Intermediate Hamiltonians for a sum of two powers in two dimensions

In the continuum in two dimensions, H = −∇² + V(r) (ħ = 1, mass ½), with V(r) = r^(5/2) + 15r. Bound the lowest level E with m = 0 and with |m| = 1, by splitting off a solvable harmonic Hamiltonian H₀ and projecting the rest on N functions. Errors, in brackets, are relative to the kinetic energy.

Bounds are rounded outwards (lower ones down, upper ones up). Errors come from the printed numbers.

Write H = H₀ + W with W > 0. By Cauchy–Schwarz, W ≥ Σ|i⟩(B⁻¹)ᵢⱼ⟨j| for any N functions, where Bᵢⱼ = ⟨i|1/W|j⟩. Bazley takes H₀'s lowest eigenstates, so the levels are bounded below by those of an N×N matrix, but capped at the first level of H₀ that is left out. Ritz's upper bound uses ⟨i|W|j⟩ in place of B⁻¹. Integrals and eigenvalues are enclosed in interval arithmetic, and errors are measured from the middle of a validated node count's interval. The tables give that matrix's lowest eigenvalue, the cap, and the resulting bounds.

For m = 0, 10.79932 < E < 10.79933, with a kinetic energy near 3.71, and the next level is between 23.574 and 23.575, with a kinetic energy near 8.44. The base potential 5.76r² − 221.9 leaves W = 221.9 + 15r − 5.76r² + r^(5/2). H₀'s levels begin −217.1, −207.5 and −197.9, and its first two reduced radial functions are √r e^(−6r²/5) and (1 − 12r²/5)√r e^(−6r²/5). In the first, ⟨1/W⟩ ≈ 0.00437773, whose inverse 228.429 replaces ⟨W⟩ ≈ 228.4601. For N = 2, with normalized functions, B ≈ [[0.00437773, 0.0000450620], [0.0000450620, 0.00432702]] and B⁻¹ ≈ [[228.453, −2.37914], [−2.37914, 231.131]].
N | matrix's lowest | cap | lower | Ritz | lower, next level
1 | 11.329 | −207.5 | −208 (5900%) | 11.37 (15%) | −208 (2740%)
2 | 10.908 | −197.9 | −198 (5630%) | 10.93 (3.5%) | −198 (2630%)
3 | 10.8298 | −188.3 | −189 (5390%) | 10.836 (0.99%) | −189 (2520%)
4 | 10.8102 | −178.7 | −179 (5120%) | 10.814 (0.40%) | −179 (2400%)
6 | 10.80154 | −159.5 | −160 (4600%) | 10.8027 (0.091%) | −160 (2180%)
The cap sets the lower bound on E at N = 1, 2, 3, 4 and 6.

Lowering the base to 5.76r² − 240 makes W more nearly constant, but lowers the caps. In its lowest state, ⟨1/W⟩ ≈ 0.00405628, whose inverse 246.531 replaces ⟨W⟩ ≈ 246.5601. For N = 2, with normalized functions, B ≈ [[0.004056283, 0.00003870311], [0.00003870311, 0.004012675]] and B⁻¹ ≈ [[246.5538, −2.378064], [−2.378064, 249.2333]].
N | matrix's lowest | cap | lower | Ritz | lower, next level
1 | 11.331 | −225.6 | −226 (6380%) | 11.37 (15%) | −226 (2960%)
2 | 10.909 | −216 | −216 (6110%) | 10.93 (3.5%) | −216 (2840%)
3 | 10.8302 | −206.4 | −207 (5870%) | 10.836 (0.99%) | −207 (2730%)
4 | 10.8104 | −196.8 | −197 (5600%) | 10.814 (0.40%) | −197 (2610%)
6 | 10.80162 | −177.6 | −178 (5090%) | 10.8027 (0.091%) | −178 (2390%)
The cap sets the lower bound on E at N = 1, 2, 3, 4 and 6.
The lowered base gives no better lower bound on E at any N up to 6.

For |m| = 1, 18.113012 < E < 18.113013, with a kinetic energy near 6.34, and the next level is between 29.28 and 29.29, with a kinetic energy near 10.7. The base potential 6.25r² − 425.3 leaves W = 425.3 + 15r − 6.25r² + r^(5/2). H₀'s levels begin −415.3, −405.3 and −395.3, and its first two reduced radial functions are r^(3/2) e^(−5r²/4) and (1 − 5r²/4)r^(3/2) e^(−5r²/4). In the first, ⟨1/W⟩ ≈ 0.002305668, whose inverse 433.714 replaces ⟨W⟩ ≈ 433.722. For N = 2, with normalized functions, B ≈ [[0.00230567, 8.72289×10⁻⁶], [8.72289×10⁻⁶, 0.00230109]] and B⁻¹ ≈ [[433.720, −1.64413], [−1.64413, 434.583]].
N | matrix's lowest | cap | lower | Ritz | lower, next level
1 | 18.414 | −405.3 | −406 (6690%) | 18.43 (5.0%) | −406 (4070%)
2 | 18.1766 | −395.3 | −396 (6530%) | 18.181 (1.1%) | −396 (3970%)
3 | 18.1282 | −385.3 | −386 (6370%) | 18.130 (0.27%) | −386 (3880%)
4 | 18.11776 | −375.3 | −376 (6220%) | 18.1184 (0.085%) | −376 (3790%)
6 | 18.113791 | −355.3 | −356 (5900%) | 18.11395 (0.015%) | −356 (3600%)
The cap sets the lower bound on E at N = 1, 2, 3, 4 and 6.

Lowering the base to 6.25r² − 440 makes W more nearly constant, but lowers the caps. In its lowest state, ⟨1/W⟩ ≈ 0.00223008, whose inverse 448.414 replaces ⟨W⟩ ≈ 448.422. For N = 2, with normalized functions, B ≈ [[0.00223008, 8.16020×10⁻⁶], [8.16020×10⁻⁶, 0.00222580]] and B⁻¹ ≈ [[448.420, −1.64399], [−1.64399, 449.283]].
N | matrix's lowest | cap | lower | Ritz | lower, next level
1 | 18.414 | −420 | −420 (6910%) | 18.43 (5.0%) | −420 (4200%)
2 | 18.1767 | −410 | −410 (6750%) | 18.181 (1.1%) | −410 (4110%)
3 | 18.1283 | −400 | −400 (6590%) | 18.130 (0.27%) | −400 (4010%)
4 | 18.11777 | −390 | −390 (6440%) | 18.1184 (0.085%) | −390 (3920%)
6 | 18.113796 | −370 | −370 (6120%) | 18.11395 (0.015%) | −370 (3730%)
The cap sets the lower bound on E at N = 1, 2, 3, 4 and 6.
The lowered base gives no better lower bound on E at any N up to 6.